Two spin-½ fermions on a ring with two barriers

Two spin-½ fermions (ħ = m = 1) move in the continuum on a ring of circumference 8, with −4 ≤ x ≤ 4, in the potential v(x) = 2χ[−2.5, −1.5] + 0.2χ[1.75, 2.25], where χ is 1 on its interval and 0 elsewhere. They have the Gaussian repulsion w(r) = exp(−r²) along the chord r = (8/π)|sin(πΔx/8)|. E is the lowest singlet without flux. What does a flux Φ of half a quantum do?

Bounds, including those on w and one-particle levels, are rounded outwards (lower ones down, upper ones up). Tabulated gaps come from the printed numbers.

The lowest one-particle levels are:
Φ | orbital | free wavenumber | energy to first order in v | certified at least
0 | 1 | 0 | 0 + 0.262 | 0.093
0 | 2, 3 | ±(1/4)π | 0.308 + 0.262 ± 0.237 | 0.327, 0.652
0 | 4, 5 | ±(1/2)π | 1.234 + 0.262 ± 0.170 | 1.306, 1.714
½ | 1, 2 | ±(1/8)π | 0.077 + 0.263 ± 0.231 | 0.106, 0.283
Dropping w gives E ≥ 2 × 0.093 = 0.186, and w ≥ w(8/π) ≥ 0.001 raises that to 0.187.

A preliminary trial state gives E ≤ 0.37. Bazley's inequality w ≥ P[P(w + c)⁻¹P]⁻¹P − c holds for any projection P and shift c > 0. If P keeps the orbital products with energy under the cutoff 0.37 + c, all others stay at or above 0.37, and a finite matrix gives the bound. For the orbitals (1,1) alone, ⟨w⟩ ≈ 0.302 would become 1/3.033 − 0.2 ≈ 0.130 at c = 0.2. The cutoff 0.57 keeps (1,1) and (1,2), where 1/(w + 0.2) ≈ [[3.033, 0], [0, 2.246]]. From unrounded entries and orbital energies, H becomes [[0.3168, 0], [0, 0.6665]], which gives 0.316. The final trial state's main configurations in the first eight orbitals have these uncertified weights.
orbitals | energy | in that matrix's lowest state | in the final trial state
(1,1) | 2 × 0.093 = 0.186 | 1.0000 | 0.8434
(2,2) | 2 × 0.327 = 0.654 | left out | 0.1138
(1,3) | 0.093 + 0.652 = 0.745 | left out | 0.0335
(3,3) | 2 × 0.652 = 1.304 | left out | 0.0071
(2,4) | 0.327 + 1.306 = 1.633 | left out | 0.0013
(4,4) | 2 × 1.306 = 2.612 | left out | 0.0005
(3,5) | 0.652 + 1.714 = 2.366 | left out | 0.0002
all others | – | under 0.0005 | 0.0002

Rayleigh–Ritz gives upper bounds, and gaps are relative to w's effect, 0.182.
c | cutoff | states | lower | upper | gap | time
0.2 | 0.57 | 2 | 0.31 | 0.49 | 99% | 20 ms
1 | 1.37 | 6 | 0.3646 | 0.3724 | 4.3% | 20 ms
3 | 3.37 | 17 | 0.36793 | 0.36877 | 0.46% | 20 ms
10 | 10.37 | 53 | 0.368047 | 0.368064 | 0.0093% | 20 ms
So 0.368047 ≤ E ≤ 0.368064. Even without w, the enclosures of the orbital energies would leave a gap of 1.0×10⁻⁵. The trial state has ⟨w⟩ ≈ 0.0968 and largest natural occupations 1.748, 0.230, 0.021, 0.001.

The same method encloses the other states.
state | bound without w | main orbitals and weight | lower | upper | minus E
lowest triplet at Φ = 0 | 0.420 | (1,2), 99% | 0.456420 | 0.456437 | [0.088356, 0.088390]
lowest singlet at Φ = ½ | 0.212 | (1,1), 79% | 0.401288 | 0.401300 | [0.033224, 0.033253]
lowest triplet at Φ = ½ | 0.389 | (1,2), 99% | 0.425740 | 0.425759 | [0.057676, 0.057712]
The flux raises the ground state by between 0.033224 and 0.033253. The ground state is a singlet at both fluxes.

Other repulsions give:
w | ground state at Φ = 0 | at Φ = ½ | shift
0.1 exp(−r²) | singlet [0.21585, 0.21587] | singlet [0.24275, 0.24277] | [0.02688, 0.02692]
0.25 exp(−r²) | singlet [0.25348, 0.25350] | singlet [0.28293, 0.28295] | [0.02943, 0.02947]
0.5 exp(−r²) | singlet [0.30330, 0.30332] | singlet [0.33544, 0.33545] | [0.03212, 0.03215]
1.5 exp(−r²) | singlet [0.40645, 0.40647] | singlet [0.43875, 0.43878] | [0.03228, 0.03233]